Weighted clusters for the spin-1/2 XXZ model on a partly triangle-decorated martini lattice, J = (0.8, 1, 1), Δ = 3

Spins 1/2 sit on the infinite martini lattice with an extra site joined to both ends of each bond of one kind. Its 2D cell has seven sites (A1 to A3, B, C1 to C3), and B(0,−1) is B shifted by (0,−1) cells. Each cell's twelve bonds form three symmetry classes:
class 1, J₁ = 0.8: A1–A2, A1–A3, A2–A3 (original bonds, making triangles)
class 2, J₂ = 1: A1–C1, A1–C2, A2–C1, A2–C3, A3–C2, A3–C3 (making hexagons)
class 3, J₃ = 1: A1–B(0,−1), A2–B, A3–B(−1,0) (original bonds, making three-arm stars)
H = Σ J (SˣᵢSˣⱼ + SʸᵢSʸⱼ + Δ SᶻᵢSᶻⱼ) counts each bond once, with Δ = 3 and ħ = 1. Bound the ground-state energy per site, e.

Bounds are rounded outwards (lower ones down, upper ones up). Unless stated otherwise, gaps and percentages come from the printed numbers.

Let t₁, t₂, t₃ be the means of ⟨SˣSˣ + SʸSʸ⟩ over each class and z₁, z₂, z₃ those of ⟨SᶻSᶻ⟩ over each class. Then e = (12/35)t₁ + (6/7)t₂ + (3/7)t₃ + (36/35)z₁ + (18/7)z₂ + (9/7)z₃. One bond splits by its total Sᶻ, with levels −1, −0.2, 0.6 in class 1; −1.25, −0.25, 0.75 in classes 2 and 3. Term by term, e ≥ −(3/7) × 1 − (9/7) × 1.25 > −2.0358.

Any state bounds e from above. These repeat a unit along the given cell vectors, perhaps with commuting or disjoint gates on top, so that interval arithmetic can evaluate them on the infinite lattice.
optimized unit | repeated by | e ≤
seven unentangled spins | (1,0) (0,1) | −0.7071
seven spins with 12 commuting gates exp(−iθSᶻSᶻ), one a bond, in local axes | (1,0) (0,1) | −0.8048
two 14-site clusters | (2,−2) (1,1) | −0.8001
two 14-site clusters joined by two 4-site and two 3-site gates | (2,−2) (1,1) | −0.8136

For Anderson's cluster bound, spread one cell's total couplings, 2.4 for t₁, 6 for t₂, 3 for t₃, 7.2 for z₁, 18 for z₂ and 9 for z₃, over the matching terms in a cluster, to make an operator W. Averaged over its symmetry copies, ⟨W⟩ = 7e in the ground state, so e ≥ λ/7 for its lowest eigenvalue λ. The weights can be tuned, and other terms added with weights that cancel over equivalent places, since neither changes that average. These are six of 50 clusters tried with tuned weights, each the best trade-off of bound and simplicity in its size range, except V, picked as a weaker contrast:
I, A1 with its five neighbours: A1, B(0,−1), A2, A3, C1, C2
II, A1 with its five neighbours and two further sites: A1, B(0,−1), A2, A3, C1, C2, A2(0,−1), A3(1,−1)
III, A1 with its five neighbours and four further sites: A1, B(0,−1), A2, A3, C1, C2, A2(0,−1), A3(1,−1), C3(0,−1), C3(1,−1)
IV, B with its three neighbours and eight further sites: B, A2, A3(1,0), C1, C2(1,0), A1, A1(1,0), A1(0,1), A3, A2(1,0), C3, C3(1,0)
V, a 9-site ring with three of its 15 neighbours: A1, A3, B(−1,0), A2(−1,0), A1(−1,0), B(−1,−1), A3(0,−1), A2(0,−1), B(0,−1), C2, C1(−1,0), C3(0,−1)
VI, a class-3 bond with its six neighbours and six further sites: A1, B(0,−1), A2, A3, C1, C2, A2(0,−1), A3(1,−1), C3(0,−1), C3(1,−1), A3(0,−1), A2(1,−1), C1(0,−1), C2(1,−1)

The table has certified lower bounds on e, with the number of free weights in brackets. The gap is from a row's best bound to the best trial state's energy, relative to that energy's magnitude, 0.8136.
cluster | sites | bonds by class | equal weights | tuned weights | added pair terms | added four-site terms | gap | seconds
I | 6 | 3+4+1 | −1.1042 | −0.8760 (4) | none free | −0.8743 (7) | 7.5% | 0.2
II | 8 | 3+4+3 | −0.9455 | −0.8335 (6) | −0.8289 (8) | −0.8279 (14) | 1.8% | 0.4
III | 10 | 3+6+3 | −1.0160 | −0.8317 (8) | −0.8235 (16) | not run | 1.2% | 0.6
IV | 12 | 6+8+3 | −0.9406 | −0.8221 (12) | −0.8193 (28) | not run | 0.70% | 3
V | 12 | 3+6+6 | −0.8902 | none free | none free | not run | 9.4% | 0.2
VI | 14 | 5+10+3 | −0.9569 | −0.8204 (14) | −0.8184 (54) | not run | 0.59% | 25
On VI, tuned weights close 95% of the gap from −0.9569 and added pair terms 1.4%. The 10 sites of III beat the 12 of V by 0.0667.

Number the sites of IV from 1 to 12. Each row's terms share its weight evenly.
for | terms | equal weight | mean in a ground state of that W | tuned weight
t₁ | 2–6, 3–7 | 0.8 | 0.042 | 1.17
t₁ | 2–9, 3–10 | 0.8 | 0.042 | 1.17
t₁ | 6–9, 7–10 | 0.8 | −0.026 | 0.06
t₂ | 2–4, 3–5 | 1.5 | −0.070 | 2.52
t₂ | 2–11, 3–12 | 1.5 | −0.070 | 2.52
t₂ | 4–6, 5–7 | 1.5 | −0.441 | 0.48
t₂ | 9–11, 10–12 | 1.5 | −0.441 | 0.48
t₃ | 1–2, 1–3 | 2 | −0.135 | 1.97
t₃ | 1–8 | 1 | −0.155 | 1.03
z₁ | 2–6, 3–7 | 2.4 | 0.077 | 3.29
z₁ | 2–9, 3–10 | 2.4 | 0.077 | 3.28
z₁ | 6–9, 7–10 | 2.4 | −0.040 | 0.63
z₂ | 2–4, 3–5 | 4.5 | −0.082 | 5.26
z₂ | 2–11, 3–12 | 4.5 | −0.082 | 5.26
z₂ | 4–6, 5–7 | 4.5 | −0.244 | 3.74
z₂ | 9–11, 10–12 | 4.5 | −0.244 | 3.74
z₃ | 1–2, 1–3 | 6 | −0.221 | 9.18
z₃ | 1–8 | 3 | −0.230 | −0.18
Equal weights let z₂ be −0.244 on 9–11 but −0.082 on the equivalent 2–11. Tuning gives these two terms the weights 1.9 and 2.6, and both means become −0.196 in a mixture of the tuned W's lowest states. For total Sᶻ = 0, 1, 2, 3, 4, W's lowest levels are −5.7551, −5.7547, −5.7411, −5.4038, −5.0689, and no other sector goes below the least of them. With these rounded weights, interval Cholesky factorization proves W ≥ −5.7552, so e ≥ −0.8222. The table's −0.8221 comes from a separate certificate, with the weights tuned to seven decimals.

That optimum still tells apart operators that the lattice makes equivalent. Added terms equalize the sets (a), (b) and (c) in turn, each the best of up to four tried, using three of the 16 further free weights.
set | added terms | mean just before its turn | weight
(a) | Sᶻ₃Sᶻ₆, Sᶻ₂Sᶻ₇ | 0.142 | −0.43
(a) | Sᶻ₈Sᶻ₉, Sᶻ₈Sᶻ₁₀ | 0.168 | 0.43
(b) | SˣSˣ + SʸSʸ on 2–12, 3–11 | −0.017 | 0.09
(b) | SˣSˣ + SʸSʸ on 4–8, 5–8 | −0.049 | −0.09
(c) | Sᶻ₂Sᶻ₁₂, Sᶻ₃Sᶻ₁₁ | −0.163 | 1.08
(c) | Sᶻ₄Sᶻ₈, Sᶻ₅Sᶻ₈ | −0.174 | −1.08
The 18 earlier weights are now 0.98, 1.36, 0.06, 2.08, 2.88, 0.44, 0.6, 2.41, 0.59, 3.42, 3.23, 0.55, 6, 4.55, 3.37, 4.08, 7.41, 1.59. With this rounding, W ≥ −5.7416, so e ≥ −0.8203, a gain of 0.0019. With unrounded weights, the three steps bring 40.7%, 16.6% and 42.7% of the gain. The table's −0.8193 comes from a separate certificate, with all 28 free weights tuned to seven decimals.

The best lower bound is the table's entry for VI with added pair terms, whose certificate isn't printed. So −0.8184 ≤ e ≤ −0.8136, which is 0.1065 to 0.1113 below the unentangled state's −0.7071. Diagonalizing 14 sites with periods (1,0) (1,−2) gives an uncertified −0.8168.
uncertified mean | optimum of cluster VI | best trial state | difference × coefficient in e
t₁ | 0.0216 | 0.0231 | 0.0005
t₂ | −0.1748 | −0.1651 | 0.0083
t₃ | −0.1384 | −0.1230 | 0.0066
z₁ | 0.1579 | 0.1749 | 0.0175
z₂ | −0.2032 | −0.2115 | −0.0213
z₃ | −0.1995 | −0.2049 | −0.0069
The last column adds up to 0.0047, which differs from cluster VI's gap of 0.0048 owing to rounding.

Retuning cluster IV, without added terms, at other values of Δ gives these bounds, beside some of its uncertified means:
Δ | e ≥ | z₁ | z₂ | z₃
0 | −0.3257 | 0.02 | −0.10 | −0.08
1 | −0.4599 | 0.03 | −0.13 | −0.13
2 | −0.6288 | 0.08 | −0.16 | −0.17
4 | −1.0321 | 0.19 | −0.22 | −0.22
5 | −1.2513 | 0.21 | −0.23 | −0.23
7 | −1.7032 | 0.23 | −0.24 | −0.24
Used as a trial state at another Δ, the original ground state has energy e + ((12/35)z₁ + (6/7)z₂ + (3/7)z₃)(Δ − 3), which can't be below that row's bound. Since e ≤ −0.8136, Δ = 4 gives (12/35)z₁ + (6/7)z₂ + (3/7)z₃ ≥ (−1.0321 + 0.8136)/1 ≥ −0.219 and Δ = 2 gives (12/35)z₁ + (6/7)z₂ + (3/7)z₃ ≤ (−0.6288 + 0.8136)/(−1) ≤ −0.184.